Two-sided bounds on the π ionization energies of cyclopentadienone

Cyclopentadienone, C₅H₄O, is the planar ring C(O)–CH–CH–CH–CH, numbered 1 to 5 in that order, with O6 on C1. The ring atoms lie on a circle in the yz plane, with z pointing from its centre to C1 and numbers increasing from +z towards +y, and outside bonds are radial. Its bonds, and their symmetric copies, are C1–C2 = 1.51, C2–C3 = 1.35, C3–C4 = 1.49, C1–O6 = 1.21 and C–H = 1.09 Å. Ĥ is the Coulomb Hamiltonian of 6 π electrons (36 more are frozen) in 6 orbitals: π₁² π₂² π₃² of Hartree–Fock (RHF) in cc-pVDZ, and the 3 virtual π combinations closest to the STO-3G space. Its rounded integrals define a finite-basis problem, not the continuum one. Energies are in eV, with totals counted from E(RHF) = −266.500 Eh. The Fock levels are π₁ −15.30 (37% on O6), π₂ −12.15 (28% on O6), π₃ −9.18 (33% each on C2 and C5), π₄ 3.06 (20% each on C1 and O6), π₅ 9.30 (33% each on C3 and C4) and π₆ 9.98 (43% on C1). Percentages are uncertified weights of orbitals on atoms and, below, of vectors in excitations i → a of the RHF determinant (only the largest are listed).

ψ is the lowest of 95 ¹A₁ states (in C₂v). Bound the vertical ionization energies I₁ ≤ I₂ ≤ …, counted within each symmetry, to ²A₂ and ²B₁ states of C₅H₄O⁺ in the same orbitals, with trial spaces of up to n + 1 holes and n particles (1h, 2h1p, …) and sharp floors under higher levels. Bounds are rounded outwards. Widths are taken from the printed bounds; other table entries, intermediate steps and diagnostics use unrounded values.

As exceptions, the intervals for I + ε and comparisons between bounds come from the printed numbers. In the tables, the Ritz value θ₁ is an upper bound, and so is rounded up.

A converged Temple bound fixes ψ's energy at −2.2504. Counted from there, Ritz values θ_j are upper bounds on I_j. Let W be the Gram matrix of their residuals, with W₁₁ = σ₁². Let β_m be level m + 1, rounded down after an untimed diagonalization and proved by a Cholesky factorization, so that I_(m+1) ≥ β_m. If θ_m < β_m, the eigenvalues of the m×m matrix θ_j δ_jk − W_jk/√((β_m − θ_j)(β_m − θ_k)) are lower bounds on I₁ to I_m (Lehmann; Temple for m = 1).

²A₂ has 102 states, beginning with 89% π₃ hole, 48% π₂ π₃ → π₄, 38% π₃² → π₅ and 25% π₁ π₃ → π₄, and β₁ = 14.69, β₂ = 16.98 and β₃ = 18.19. The bare π₃ hole has θ = 9.185 + 2.250, and 14% of its variance is from 2h1p terms; its largest part is 17% π₁ π₂ π₃ → π₄ π₆. At 3h2p, θ₁ = 9.547, θ₂ = 15.153, W₁₁ = 3.018, W₂₂ = 10.86 and |W₁₂| = 0.3581. Temple gives I₁ ≥ 9.547 − 3.018/(14.69 − 9.547) ≈ 8.96. For m = 2 the diagonal is 9.547 − 3.018/7.433 = 9.14 and 15.153 − 10.86/1.827 = 9.21, and the coupling 0.3581/√(7.433×1.827) = 0.0972, so I₁ ≥ 9.07 and I₂ ≥ 9.27.
space | size | ms | θ₁ | σ₁ | I₁ ≥ (m = 1) | I₁ ≥ (m = 2) | I₁ ≥ (m = 3) | I₂ without β₁
1h | 1 | 0.5 | 11.44 | 6.13 | −0.13 | – | – | –
2h1p | 14 | 0.6 | 11.02 | 5.79 | 1.88 | −2.85 | – | [5.39, 15.86]
3h2p | 51 | 1 | 9.55 | 1.74 | 8.96 | 9.07 | −12.18 | [9.27, 15.16]
4h3p | 88 | 1 | 9.51 | 1.31 | 9.17 | 9.27 | 9.30 | [14.614, 14.708]
5h4p | 101 | 2 | 9.4669 | 0.0323 | 9.4666 | 9.4667 | 9.4667 | [14.682, 14.701]
At 4h3p, m = 3 is 1.6 times as tight as Temple. At 3h2p, m = 3 is 37 times looser than Temple.

²B₁ has 108 states, beginning with 85% π₂ hole, 44% π₃² → π₄, 46% π₁ hole and 18% π₂² → π₄, and β₁ = 13.81, β₂ = 15.09 and β₃ = 18.79. The bare π₂ hole has θ = 12.153 + 2.250, and 24% of its variance is from 2h1p terms; its largest part is 13% π₁ π₂ → π₄. At 3h2p, Temple gives I₁ ≥ 12.175 − 2.160²/(13.81 − 12.175) ≈ 9.32.
space | size | ms | θ₁ | σ₁ | I₁ ≥ (m = 1) | I₁ ≥ (m = 2) | I₁ ≥ (m = 3) | I₃ without β₂
1h | 2 | 0.6 | 14.41 | 6.45 | – | – | – | –
2h1p | 16 | 0.7 | 13.51 | 5.55 | −88.25 | – | 3.08 | [8.77, 16.63]
3h2p | 54 | 0.9 | 12.18 | 2.16 | 9.32 | −1.56 | 10.45 | [13.39, 15.49]
4h3p | 92 | 1 | 12.08 | 1.36 | 11.01 | 11.46 | 11.79 | [14.78, 15.14]
5h4p | 106 | 2 | 12.0361 | 0.124 | 12.0274 | 12.0309 | 12.0337 | [15.070, 15.101]
At 2h1p, m = 3 is 9.8 times as tight as Temple. At 3h2p, m = 2 is 4.8 times looser than Temple.

The best bounds, including those from β, compare with Koopmans' theorem (ε is the Fock level, as rounded) as follows, for the distinct tabulated levels enclosed to within 2 eV:
state | largest part | I | width/I | Koopmans' −ε | I + ε
1 ²A₂ | 89% π₃ hole | [9.4667, 9.4669] | 0.0021% | 9.18 | [0.2867, 0.2869]
1 ²B₁ | 85% π₂ hole | [12.0337, 12.0361] | 0.020% | 12.15 | [−0.1163, −0.1139]
2 ²A₂ | 48% π₂ π₃ → π₄ | [14.69, 14.701] | 0.075% | – | –
3 ²B₁ | 46% π₁ hole | [15.09, 15.101] | 0.073% | – | –